4 spin-polarized fermions with linear forces in 2D

In the 2D continuum (ħ = 1), 4 spin-polarized fermions have H = Σ pᵢ²/2 + Σ rᵢⱼ, with 6 pairs. Bound the lowest energy E at zero total momentum.

Final and intermediate bounds are rounded outwards (lower ones down, upper ones up), with their coefficients rounded in the safe direction. Gaps come from the printed numbers.

1. Hall and Post's identity. At zero total momentum Σ pᵢ² = Σ (pᵢ − pⱼ)²/4, so H is 1/2 of a sum over pairs of h = −∇² + 2r. All 6 pairs are odd in r.

2. A Coulomb envelope. Positive powers of r are convex in 1/r, so they lie above their tangents, and −∇² − g/r ≥ −g²/(2ℓ + 1)² at angular momentum ℓ.
Touching at r = 1.3, h ≥ −∇² + 5.2 − 3.38/r ≥ 5.2 − 3.38²/9 ≥ 3.9306 for odd pairs.
So E ≥ 3·3.9306 ≥ 11.791.

3. Local energies. If φu > 0 and Q = r(h − ε)(φu)/φ ≥ 0, then h ≥ ε at that angular momentum, by Barta's inequality. The polynomial u is the series solution of Q = 0, cut off and rounded down.
Odd pairs are lowest at ℓ = 1.
ε = 4.1, φ = r·exp(−1.5r): Q = −ru″ − (3 − 3r)u′ + (4.5 − 6.35r + 2r²)u.
Then u = 1 + 1.5r gives Q ≥ 4.9r − 7.53r² + 3r³ ≥ 0, as 7.53² ≤ 4·4.9·3.
ε = 4.28, φ = r·exp(−2r): Q = −ru″ − (3 − 4r)u′ + (6 − 8.28r + 2r²)u.
Then u = 1 + 2r + 1.46r² gives Q ≥ 0.04r + 5.88r² − 8.089r³ + 2.92r⁴ ≥ 0, as 8.089² ≤ 4·5.88·2.92.
ε = 4.40, φ = r·exp(−2.4r): Q = −ru″ − (3 − 4.8r)u′ + (7.2 − 10.16r + 2r²)u.
Then u = 1 + 2.4r + 2.33r² + 1.11r³ gives Q ≥ 0.11r² + 5.103r³ − 6.618r⁴ + 2.22r⁵ ≥ 0, as 6.618² ≤ 4·5.103·2.22.
ε = 4.47, φ = r·exp(−2.7r): Q = −ru″ − (3 − 5.4r)u′ + (8.1 − 11.76r + 2r²)u.
Then u = 1 + 2.7r + 3.08r² + 1.89r³ + 0.629r⁴ gives Q ≥ 0.05r + 0.11r² + 0.0102r³ + 2.614r⁴ − 3.618r⁵ + 1.258r⁶ ≥ 0, as 3.618² ≤ 4·2.614·1.258.
The first polynomial gives E ≥ 3·4.1 = 12.3, and the last E ≥ 3·4.47 = 13.41.

4. A trial state. Fill the unit oscillator's orbitals, labelled by right and left circular quanta: (0,0) (1,0) (0,1) (1,1) for all spins parallel. The pair distribution follows from the form factors ⟨a|e^(ik·r)|b⟩, quoted without e^(−x/2), where x = k²/2. Each mode contributes the Laguerre polynomial Lₙ(y) on the diagonal, and the squared modulus (m!/n!)y^(n−m)[Lₘ^(n−m)(y)]² between m < n quanta, with y = x/2. The squared form factors between different orbitals are x/2 for (0,0)(1,0), (0,0)(0,1); x²/4 for (0,0)(1,1), (1,0)(0,1); x/2 − x²/2 + x³/8 for (1,0)(1,1), (0,1)(1,1).
The diagonal form factors sum to 4 − 2x + x²/4, whose square is 16 − 16x + 6x² − x³ + x⁴/16.
Exchange removes the sum of all squared moduli, 4 + x² + x⁴/16.
Halving the rest, Σ⟨e^(ik·rᵢⱼ)⟩ = (6 − 8x + 5x²/2 − x³/2)e^(−x). By Fourier transformation, xʲe^(−x) adds to ⟨rˢ⟩ the Gaussian's value times (−s/2)(1 − s/2)…(j − 1 − s/2).
In Σ⟨rᵢⱼ⟩ the powers of x count as 1, −1/2, −1/4, −3/8 times √(π/2), which gives (6 + 4 − 5/8 + 3/16)·√(π/2) ≤ 11.985.
No particle can lose a quantum, so the centre of mass is in its ground state, and the relative motion has the oscillator energy 4 + 3 = 7, half of it kinetic.

5. The upper bound. Stretching that state by t gives ⟨H⟩ ≤ 7/(2t²) + 11.985t. At t = 0.84, E ≤ 15.028.

Result: 13.41 ≤ E ≤ 15.028. Relative to the trial state's kinetic energy, (7/2)/0.84² ≈ 4.96, the gaps are 65.3% (Coulomb envelope), 55.0% (first polynomial) and 32.6% (last polynomial). The pair's numerical solution, which guided each ε, would give 13.678 (uncertified).

Second case. 4 fermions (3 up, 1 down) have H = Σ pᵢ²/2 + Σ rᵢⱼ, with 6 pairs.

1. Hall and Post's identity. At zero total momentum Σ pᵢ² = Σ (pᵢ − pⱼ)²/4, so H is 1/2 of a sum over pairs of h = −∇² + 2r. Total spin at least 1 makes at least 3·4·2/8 + 1 = 4 of the 6 pairs triplets on average, and those are odd in r. Odd levels lie higher, so that least number is the worst case.

2. A Coulomb envelope.
Touching at r = 0.63, h ≥ −∇² + 2.52 − 0.7938/r ≥ 2.52 − 0.7938²/1 ≥ 1.8898 for even pairs.
Touching at r = 1.3, h ≥ −∇² + 5.2 − 3.38/r ≥ 5.2 − 3.38²/9 ≥ 3.9306 for odd pairs.
So E ≥ 1.8898 + 2·3.9306 = 9.751.

3. Local energies.
Even pairs are lowest at ℓ = 0.
ε = 2.3, φ = exp(−1.3r): Q = −ru″ − (1 − 2.6r)u′ + (1.3 − 3.99r + 2r²)u.
Then u = 1 + 1.3r gives Q ≥ 1.08r − 3.19r² + 2.6r³ ≥ 0, as 3.19² ≤ 4·1.08·2.6.
ε = 2.60, φ = exp(−2r): Q = −ru″ − (1 − 4r)u′ + (2 − 6.6r + 2r²)u.
Then u = 1 + 2r + 1.35r² gives Q ≥ 2.3r² − 4.91r³ + 2.7r⁴ ≥ 0, as 4.91² ≤ 4·2.3·2.7.
ε = 2.69, φ = exp(−2.5r): Q = −ru″ − (1 − 5r)u′ + (2.5 − 8.94r + 2r²)u.
Then u = 1 + 2.5r + 2.452r² + 1.144r³ gives Q ≥ 0.002r + 0.004r² + 3.0991r³ − 5.3234r⁴ + 2.288r⁵ ≥ 0, as 5.3234² ≤ 4·3.0991·2.288.
Odd pairs are lowest at ℓ = 1.
ε = 4.1, φ = r·exp(−1.5r): Q = −ru″ − (3 − 3r)u′ + (4.5 − 6.35r + 2r²)u.
Then u = 1 + 1.5r gives Q ≥ 4.9r − 7.53r² + 3r³ ≥ 0, as 7.53² ≤ 4·4.9·3.
ε = 4.28, φ = r·exp(−2r): Q = −ru″ − (3 − 4r)u′ + (6 − 8.28r + 2r²)u.
Then u = 1 + 2r + 1.46r² gives Q ≥ 0.04r + 5.88r² − 8.089r³ + 2.92r⁴ ≥ 0, as 8.089² ≤ 4·5.88·2.92.
ε = 4.40, φ = r·exp(−2.4r): Q = −ru″ − (3 − 4.8r)u′ + (7.2 − 10.16r + 2r²)u.
Then u = 1 + 2.4r + 2.33r² + 1.11r³ gives Q ≥ 0.11r² + 5.103r³ − 6.618r⁴ + 2.22r⁵ ≥ 0, as 6.618² ≤ 4·5.103·2.22.
The first polynomials give E ≥ 2.3 + 2·4.1 = 10.5, and the last E ≥ 2.69 + 2·4.40 = 11.49.

4. A trial state. Fill the unit oscillator's orbitals, labelled by right and left circular quanta: (0,0) (1,0) (0,1) for spin up; (0,0) for spin down. The squared form factors between different orbitals are x/2 for (0,0)(1,0), (0,0)(0,1); x²/4 for (1,0)(0,1).
The diagonal form factors sum to 4 − x, whose square is 16 − 8x + x².
Exchange removes the sum of all squared moduli, 3 + x² (spin up) and 1 (spin down).
Halving the rest, Σ⟨e^(ik·rᵢⱼ)⟩ = (6 − 4x)e^(−x).
In Σ⟨rᵢⱼ⟩ the powers of x count as 1, −1/2 times √(π/2), which gives (6 + 2)·√(π/2) ≤ 10.027.
No particle can lose a quantum, so the centre of mass is in its ground state, and the relative motion has the oscillator energy 2 + 3 = 5, half of it kinetic.

5. The upper bound. Stretching that state by t gives ⟨H⟩ ≤ 5/(2t²) + 10.027t. At t = 0.8, E ≤ 11.928.

Result: 11.49 ≤ E ≤ 11.928. Relative to the trial state's kinetic energy, (5/2)/0.8² ≈ 3.91, the gaps are 55.7% (Coulomb envelope), 36.5% (first polynomial) and 11.2% (last polynomial). The pair's numerical solution would give 11.876 (uncertified).